Replacing the long-range repulsion in a C₁₂H₁₂ hydrocarbon with one square by a short-range lower bound

The molecule is C₁₂H₁₂, with the SMILES C=CC=CC=CC1=CC(=C)C1=C. Its 12 carbons, numbered in that order, have one π orbital each, and the 12 bonds are 1–2–…–10, 11–12, 7–11 and 9–11. The Hamiltonian is H = −t Σ hᵢⱼ + U Σ nᵢ↑nᵢ↓ + Σ Vᵢⱼ(nᵢ − 1)(nⱼ − 1), where hᵢⱼ = Σσ (c†ᵢσ cⱼσ + h.c.) hops along a bond. Here t = 2.4 eV and U = 11.26 eV. The geometry is idealized as flat, with bonds of 1.4 Å, regular rings, radial bonds from the rings and 120° angles in the chains; 1–2–3–4, 2–3–4–5, 3–4–5–6, 4–5–6–7 and 5–6–7–11 are trans. The last sum has each pair of atoms once. At r Å apart, Vᵢⱼ is Ohno's form U/√(1 + (Ur/14.4)²) rounded to 0.01 eV, which at the shortest distances gives 7.59 eV at 1.40 Å, 6.11 eV at 1.98 Å and 5.25 eV at 2.425 Å.

E₀ is the lowest energy of this finite Pariser–Parr–Pople model with 12 π electrons. How much of the repulsion can a short-range model keep, while staying below it as an operator?

Bounds are rounded outwards (lower ones down, upper ones up), and the uniform repulsion W is rounded down. Errors come from the printed numbers.

Up to one-body terms the repulsion is ½Σᵢⱼ Vᵢⱼnᵢnⱼ, with Vᵢᵢ = U. Some of its rows are:
atom 1: 11.26, 7.59, 5.25, 3.67, 2.87, 2.31, 1.95, 1.83, 1.58, 1.38, 1.65, 1.51
atom 2: 7.59, 11.26, 7.59, 5.25, 3.67, 2.87, 2.31, 2.10, 1.79, 1.53, 1.91, 1.74
atom 3: 5.25, 7.59, 11.26, 7.59, 5.25, 3.67, 2.87, 2.60, 2.13, 1.79, 2.27, 2.00
atom 4: 3.67, 5.25, 7.59, 11.26, 7.59, 5.25, 3.67, 3.08, 2.50, 2.03, 2.79, 2.44
atom 5: 2.87, 3.67, 5.25, 7.59, 11.26, 7.59, 5.25, 4.30, 3.24, 2.50, 3.60, 2.93
atom 6: 2.31, 2.87, 3.67, 5.25, 7.59, 11.26, 7.59, 4.99, 3.98, 2.91, 4.99, 3.98

Put xᵢ = nᵢ − 1, so that Σxᵢ = 0; all eigenvalues below are on such neutral vectors. If V − W is positive semidefinite on them, dropping ½x·(V − W)x can only lower the energy. This is Onsager's argument, and it leaves the repulsion W and a one-body potential. The simpler model's ground state, tried in the full H, also gives an upper bound. A uniform on-site W can be as large as V's least eigenvalue, 1.702 eV, whose charge pattern is (0.002, 0.01, −0.0004, −0.03, 0.13, −0.26, 0.51, −0.34, 0.45, −0.14, −0.53, 0.20). With W = 1.7 eV, the dropped term's mean in H's numerical ground state is spread over V's eigenvectors as follows.

eigenvalue v | ⟨x²⟩ along it | ½(v − 1.7)⟨x²⟩
1.702 | 0.6667 | 0.001
2.406 | 0.6575 | 0.232
2.524 | 0.5880 | 0.242
3.014 | 0.4960 | 0.326
3.526 | 0.5264 | 0.481
4.206 | 0.4734 | 0.593
6.024 | 0.2845 | 0.615
8.047 | 0.2003 | 0.636
9.105 | 0.1463 | 0.542
13.555 | 0.1040 | 0.616
24.855 | 0.0345 | 0.399

A small semidefinite program then chooses, for each of three ranges, a W that is positive semidefinite on neutral vectors and makes that mean nearly least, and V − W ⪰ 0 is checked exactly after rounding. The longest-ranged W is not shown. The table has each entry where some W isn't 0.

atom or pair | V | W on-site | W up to one bond
1 | 11.26 | 6.04 | 7.13
2 | 11.26 | 0.47 | 4.79
3 | 11.26 | 3.35 | 2.79
4 | 11.26 | 1.84 | 4.06
5 | 11.26 | 2.18 | 3.84
6 | 11.26 | 2.34 | 3.77
7 | 11.26 | 0.87 | 3.29
8 | 11.26 | 3.23 | 4.33
9 | 11.26 | 0.04 | 3.55
10 | 11.26 | 5.13 | 6.17
11 | 11.26 | 0.76 | 3.08
12 | 11.26 | 4.68 | 5.37
1–2 | 7.59 | 0 | 2.59
2–3 | 7.59 | 0 | 0.68
3–4 | 7.59 | 0 | 0.60
4–5 | 7.59 | 0 | 1.21
5–6 | 7.59 | 0 | 0.73
6–7 | 7.59 | 0 | 1.18
7–8 | 7.59 | 0 | 0.96
7–11 | 7.59 | 0 | 0.47
8–9 | 7.59 | 0 | 0.77
9–10 | 7.59 | 0 | 1.59
9–11 | 7.59 | 0 | 0.78
11–12 | 7.59 | 0 | 1.08

Each interacting model's energy is certified by Barta's inequality in Lieb's cone of spin-reflection-positive states, in about 9.1 s. The best determinant found, which breaks spin symmetry with |n↑ − n↓| up to 0.53, gives −23.045 eV, which is 1.894 eV above the last row's upper bound. Errors are measured from that bound, as shares of this correlation energy.

W | largest eigenvalue of V − W | dropped term's mean in H's state | Σ⟨nᵢ↑nᵢ↓⟩ in the simpler model | E₀ ≥ | E₀ ≤ | lower bound's error
none (Hartree) | 24.86 | 8.234 | 3.00 | −35.411 | −22.241 | 553%
uniform on-site | 23.16 | 4.683 | 2.63 | −30.625 | −23.554 | 300%
on-site | 22.56 | 3.162 | 2.39 | −28.742 | −24.028 | 201%
up to one bond | 18.50 | 1.676 | 2.28 | −26.840 | −24.637 | 100%
up to two bonds | 11.39 | 0.670 | 2.17 | −25.660 | −24.879 | 38%
all of V | 0.00 | 0.000 | 2.09 | −24.940 | −24.939 | –

Cutting V off in the fluctuations x, while keeping the one-body potential, isn't safe. Taking U alone or U and the bonds' Vᵢⱼ as W leaves least eigenvalues of −9.56 and −10.14 eV in V − W, and gives energies of about −14.427 and −34.254 eV, the first of which is above E₀.